Consistent marginals for the spin-(1, ½) Heisenberg two-leg ladder with biquadratic exchange

Each cell n ∈ ℤ has spins aₙ and bₙ of lengths 1 and ½ (ħ = 1), and

H = Σₙ [aₙ·aₙ₊₁ + bₙ·bₙ₊₁ + 0.25 aₙ·bₙ − 2 (aₙ·aₙ₊₁)²].

Bound the ground-state energy per cell, e, by requiring a cluster's density matrix to look translation invariant.

Gaps and percentages come from the printed, rounded numbers, unless stated otherwise.

On the consecutive sites b₁, a₂, b₂, a₃, b₃, a₄, b₄ (written b₁…b₄), sharing each term equally among its copies gives

K = (1/2) (a₂·a₃ + a₃·a₄) + (1/3) (b₁·b₂ + b₂·b₃ + b₃·b₄) + (1/12) (a₂·b₂ + a₃·b₃ + a₄·b₄) − (a₂·a₃)² − (a₃·a₄)²,

whose translates add up to H. The lowest sectors of K begin at −7.693 for total spin 0 (13 multiplets), −7.87855 for 1 (30) and −7.616 for 2 (29). So e ≥ −7.8786 (bounds are verified and rounded outwards). Averaged over translations, the true state has the same reduced density matrix (marginal) on b₁…b₃ and b₂…b₄, and minimizing ⟨K⟩ under that condition raises the bound to −7.8202. To see what matters, each row below requires one more operator to have the same mean on all its copies in the cluster. Each was picked for its gain and simplicity, from up to 13 tried at that step.

operator | copies' means in the previous optimal density matrix | e ≥ | part of the full gain so far | lost if only this row is dropped (from unrounded values)
{bₙ·aₙ₊₁, aₙ₊₁·bₙ₊₁} (anticommutator) | −0.87, −0.39, −0.87 | −7.8519 | 46% | under 0.1%
aₙ·bₙ | −0.26, −0.15, −0.43 | −7.8263 | 90% | 14%
aₙ·bₙ₊₁ | 0.136, 0.082 | −7.8223 | 96% | 2%
bₙ·aₙ₊₁ | 0.085, 0.068, 0.080 | −7.8214 | 98% | 2%
bₙ·bₙ₊₁ | −0.501, −0.494, −0.502 | −7.8206 | 99% | 1%

The multipliers of these conditions add terms that cancel between translates. Rounded, they give the certificate

K′ = 0.5 a₂·a₃ + 0.5 a₃·a₄ + 0.42 b₁·b₂ + 0.52 b₂·b₃ + 0.06 b₃·b₄ + 0.04 a₂·b₂ + 0.23 a₃·b₃ − 0.02 a₄·b₄ − (a₂·a₃)² − (a₃·a₄)² − 0.02 {b₂·a₃, a₃·b₃} + 0.02 {b₃·a₄, a₄·b₄} + 0.12 a₂·b₃ − 0.12 a₃·b₄ + 0.06 b₁·a₂ − 0.12 b₂·a₃ + 0.06 b₃·a₄.

The lowest sectors of K′ begin at −7.818 for total spin 0, −7.82073 for 1 and −7.734 for 2. So e ≥ −7.8208. The last row's −7.8206 uses the multipliers before rounding, and the full −7.8202 uses all the conditions, in separate certificates.

Matrix-product states of bond dimension χ give e ≤ −6.343 (χ = 2), −6.983 (χ = 4), −7.139 (χ = 8), −7.192 (χ = 16) and −7.211 (χ = 32). The best product state found has −5.375, so the correlation energy is about 1.836. The table's three lower bounds impose no condition, equal means for the terms of H, and equal marginals. The gap from the third to −7.211 is given relative to the correlation energy.

best cluster tried of each length | states | no condition | terms of H | marginals | gap | time
a₁…a₃ | 108 | −8.074 | −8.071 | −8.071 | 47% | 0.1 s
b₁…a₄ | 216 | −7.853 | −7.850 | −7.821 | 33% | 0.1 s
b₁…b₄ | 432 | −7.8786 | −7.825 | −7.8202 | 33% | 0.2 s
a₁…b₄ | 1296 | −8.344 | −7.8212 | −7.8202 | 33% | 0.4 s
a₁…a₅ | 3888 | −7.707 | −7.497 | −7.495 | 15% | 6 s

Hence −7.495 ≤ e ≤ −7.211. The lower bound comes from the marginals on a₁…a₅, by a separate certificate that is not printed. On a₁…a₅, operators outside H close 0.7% of the gap left at −7.497.

uncertified mean | optimum on 7 spins | on 9 | trial state
aₙ·aₙ₊₁ | −1.360 | −1.277 | −1.220
bₙ·bₙ₊₁ | −0.499 | −0.497 | −0.435
aₙ·bₙ | −0.068 | −0.092 | −0.182
(aₙ·aₙ₊₁)² | 2.972 | 2.848 | 2.756
{bₙ·aₙ₊₁, aₙ₊₁·bₙ₊₁} | −0.667 | −0.667 | −0.595
aₙ·bₙ₊₁ | 0.063 | 0.090 | 0.167
bₙ·aₙ₊₁ | 0.063 | 0.090 | 0.167

The optimum has entropy 1.58 bits on b₁…b₄ but 2.91 on b₁…b₃, a drop that no translation-invariant state can have. On a₁…a₅ the drop is 1.5 bits.

With coefficient g on O = (aₙ·aₙ₊₁)², equal marginals within a₁…b₄ and freshly optimized trial states with χ ≤ 16 give:

g | e ≥ | e ≤ | product state | gap | ⟨O⟩ at the optimum | in the trial state
−0.5 | −3.417 | −3.145 | −2.375 | 35% | 2.854 | 2.600
−1 | −4.866 | −4.469 | −3.375 | 36% | 2.927 | 2.686
−2 | −7.8202 | −7.193 | −5.375 | 34% | 2.972 | 2.748
−3 | −10.801 | −9.951 | −7.375 | 33% | 2.986 | 2.766
−4 | −13.790 | −12.720 | −9.375 | 32% | 2.991 | 2.773